Order of two Bloch levels at Γ in a simple cubic lattice with space group Pn3̄m

A particle in the infinite continuum has H = −∇² + V, with

V = 0.3 C₁ − 2 C₂ − 0.5 C₃
C₁ = cos(x + y) − cos(x − y) + cyclic
C₂ = cos x cos y cos z
C₃ = cos 2x + cos 2y + cos 2z

Lengths are in units of a/2π and energies of (2πħ/a)²/2m, for a cube of side a. Reciprocal vectors G = (h, j, l) have integer entries, and |G|² = h² + j² + l².

At Bloch vector k = (0, 0, 0), sector A is odd under (x, y, z) → (−y + π, −x + π, z), (x + π, −y, z + π) and (x + π, y + π, −z). Sector B is even under (y, x, z) and (x, −z + π, −y + π), and odd under (−x, y + π, z + π). Bound their lowest levels, E_A and E_B, and Δ = E_B − E_A. “+ cyclic” adds the two images, under x → y → z → x, of all the terms before it in its sum.

Bounds are rounded outwards (lower ones down, upper ones up). Percentages, and bounds on Δ for this V, come from the printed numbers.

Term by term V ≥ −(0.3×6 + 2×1 + 0.5×3) = −5.3, and subdividing the cell proves V ≥ v = −3.51.

Sector A has symmetrized waves of kinetic energy 1, 5, 5, …, of which eleven are needed.

function | kinetic energy t | mean square
f₁ = sin x − sin y | 1 | 1
f₂ = cos 2x sin y − sin x cos 2y | 5 | 1/2
f₃ = cos 2x sin z − cos 2y sin z | 5 | 1/2
f₄ = sin x cos 2z − sin y cos 2z | 5 | 1/2
f₅ = sin 2x cos y cos z − cos x sin 2y cos z | 6 | 1/4
f₆ = sin 3x − sin 3y | 9 | 1
f₇ = cos 2x sin y cos 2z − sin x cos 2y cos 2z | 9 | 1/4
f₈ = sin 3x sin y sin z − sin x sin 3y sin z | 11 | 1/4
f₉ = sin 3x cos 2y − cos 2x sin 3y | 13 | 1/2
f₁₀ = cos 3x sin 2y cos z − sin 2x cos 3y cos z | 14 | 1/4
f₁₁ = cos 4x sin y − sin x cos 4y | 17 | 1/2

C₁f₁ = f₁ + f₂ + f₃
C₂f₁ = (1/2) f₅
C₃f₁ = −(1/2) f₁ − f₂ + f₄ + (1/2) f₆
Vf₁ = 0.55 f₁ + 0.8 f₂ + 0.3 f₃ − 0.5 f₄ − f₅ − 0.25 f₆
C₁f₂ = (1/2) f₁ + (1/2) f₂ − f₃ − (1/2) f₆ − f₈ + (1/2) f₉
C₂f₂ = −(1/4) f₅ + (1/4) f₁₀
C₃f₂ = −(1/2) f₁ − (1/2) f₂ + f₇ − (1/2) f₉ + (1/2) f₁₁
Vf₂ = 0.4 f₁ + 0.4 f₂ − 0.3 f₃ + 0.5 f₅ − 0.15 f₆ − 0.5 f₇ − 0.3 f₈ + 0.4 f₉ − 0.5 f₁₀ − 0.25 f₁₁

So f₁ has energy θ = 1 + 0.55 = 1.55, and squared couplings (after normalization) w₂ = 0.8²/2 = 0.32, w₃ = 0.3²/2 = 0.045, w₄ = 0.5²/2 = 0.125, w₅ = 1²/4 = 0.25 and w₆ = 0.25² = 0.0625. Orthogonal to f₁ and f₂, H ≥ t + v ≥ 5 − 3.51 = 1.49. So E = 0.927 is a lower bound if the Schur complement of H − E on f₁ and f₂ is nonnegative. Each other function lowers that by at most the product of its couplings over t + v − E, which leaves [[a, b], [b, c]], with
a = 0.623 − 0.17/0.563 − 0.25/1.563 − 0.0625/4.563 ≥ 0.1474
c = 2.2365 − 0.045/0.563 − 0.0625/1.563 − 0.085/4.563 − 0.0225/6.563 − 0.08/8.563 − 0.0625/9.563 − 0.03125/12.563 ≥ 2.0761
|b| = |0.4 + 0.045/0.563 + 0.125/1.563 − 0.0375/4.563| ≤ 0.5517
As a > 0 and ac ≥ b², E_A ≥ 0.927. From above, f₁ + u f₂ has energy (1.55 + 0.8 u + 2.7 u²)/(1 + 0.5 u²), and u = −0.2 gives E_A ≤ 1.469.

Sector B starts at t = 1, 3, 5, …, of which eight are needed.

function | t | mean square
g₁ = sin x + sin y + sin z | 1 | 3/2
g₂ = sin x sin y sin z | 3 | 1/8
g₃ = cos 2x sin y + cos 2x sin z + cyclic | 5 | 3/2
g₄ = sin 2x cos y cos z + cyclic | 6 | 3/8
g₅ = sin 3x + sin 3y + sin 3z | 9 | 3/2
g₆ = cos 2x cos 2y sin z + cyclic | 9 | 3/8
g₇ = sin 3x sin y sin z + cyclic | 11 | 3/8
g₈ = sin 2x sin 2y sin 2z | 12 | 1/8

C₁g₁ = −2 g₁ − 6 g₂ + g₃
C₂g₁ = (1/2) g₄
C₃g₁ = −(1/2) g₁ + g₃ + (1/2) g₅
Vg₁ = −0.35 g₁ − 1.8 g₂ − 0.2 g₃ − g₄ − 0.25 g₅
C₁g₂ = −(1/2) g₁ + (1/2) g₃ − (1/2) g₆
C₂g₂ = (1/8) g₈
C₃g₂ = −(3/2) g₂ + (1/2) g₇
Vg₂ = −0.15 g₁ + 0.75 g₂ + 0.15 g₃ − 0.15 g₆ − 0.25 g₇ − 0.25 g₈

Here θ = 1 − 0.35 = 0.65, and w₂ = 1.8²/12 = 0.27, w₃ = 0.2² = 0.04, w₄ = 1²/4 = 0.25 and w₅ = 0.25² = 0.0625. Keeping g₁ and g₂, with E = 0.41 below 5 − 3.51:
a = 0.24 − 0.04/1.08 − 0.25/2.08 − 0.0625/5.08 ≥ 0.07
c = 167/600 − 0.0225/1.08 − 0.005625/5.08 − 0.015625/7.08 − (1/192)/8.08 ≥ 0.253
|b| = |−0.15 + 0.03/1.08| ≤ 0.123
As a > 0 and ac ≥ b², E_B ≥ 0.41. From above, g₁ + u g₂ has energy (0.65 − 0.3 u + 0.3125 u²)/(1 + (1/12) u²), and u = 0.57 gives E_B ≤ 0.57.

So far −1.059 ≤ Δ ≤ −0.357, which already puts B lower. Now let P project on a sector's n functions of least kinetic energy, listed above or not. Ritz's upper bound ignores the rest. Schur's lower bound keeps the couplings to them, but lowers V to −3.51 among them. Aronszajn's lowers W = V + 3.51 ≥ 0 to WP(PWP)⁻¹PW, and also bounds the second level, which Temple's inequality needs.

sector | n | Ritz (upper) | Schur | Aronszajn | Temple | (upper − best lower)/splitting | time
A | 1 | 1.55 | 0.74 | 0.81 | no bound | 88% | 5 ms
A | 4 | 1.43 | 1.15 | 1.18 | 1.14 | 30% | 4 ms
A | 11 | 1.3336 | 1.3305 | 1.3306 | 1.3253 | 0.36% | 4 ms
A | 25 | 1.331287 | 1.331265 | 1.331265 | 1.331163 | 0.0026% | 8 ms
A | 56 | 1.33126761 | 1.33126758 | 1.33126758 | 1.33126741 | 3.6×10⁻⁶% | 17 ms
B | 1 | 0.65 | −0.73 | −0.65 | −22.02 | 155% | 5 ms
B | 3 | 0.57 | 0.41 | 0.43 | 0.40 | 17% | 5 ms
B | 7 | 0.4937 | 0.4919 | 0.4919 | 0.4883 | 0.21% | 5 ms
B | 16 | 0.4923383 | 0.4923286 | 0.4923288 | 0.4922706 | 0.0011% | 5 ms

Hence −0.83893881 ≤ Δ ≤ −0.83892928, and B is lower. Among all the levels at this k (uncertified), E_A is shared by bands 6 and 7 and E_B is band 5.

First-order perturbation theory gives Δ = −0.9. Second order gives 1.55 − 0.49/4 − 0.25/5 − 0.0625/8 ≈ 1.370 for A, which is provably too high, by about 4.6% of |Δ|. For B it gives 0.65 − 0.27/2 − 0.04/4 − 0.25/5 − 0.0625/8 ≈ 0.447, which is provably too low, by about 5.4% of |Δ|.

With λV in place of V, the two unrounded second-order sums predict Δ ≈ −0.9 λ − 0.0225 λ².

λ | predicted | certified Δ
−1 | 0.878 | [0.734, 0.735]
0.25 | −0.226 | [−0.225, −0.224]
0.5 | −0.456 | [−0.444, −0.443]
1 | −0.923 | [−0.839, −0.838]
2 | −1.89 | [−1.35, −1.34]
4 | −3.96 | [−1.57, −1.56]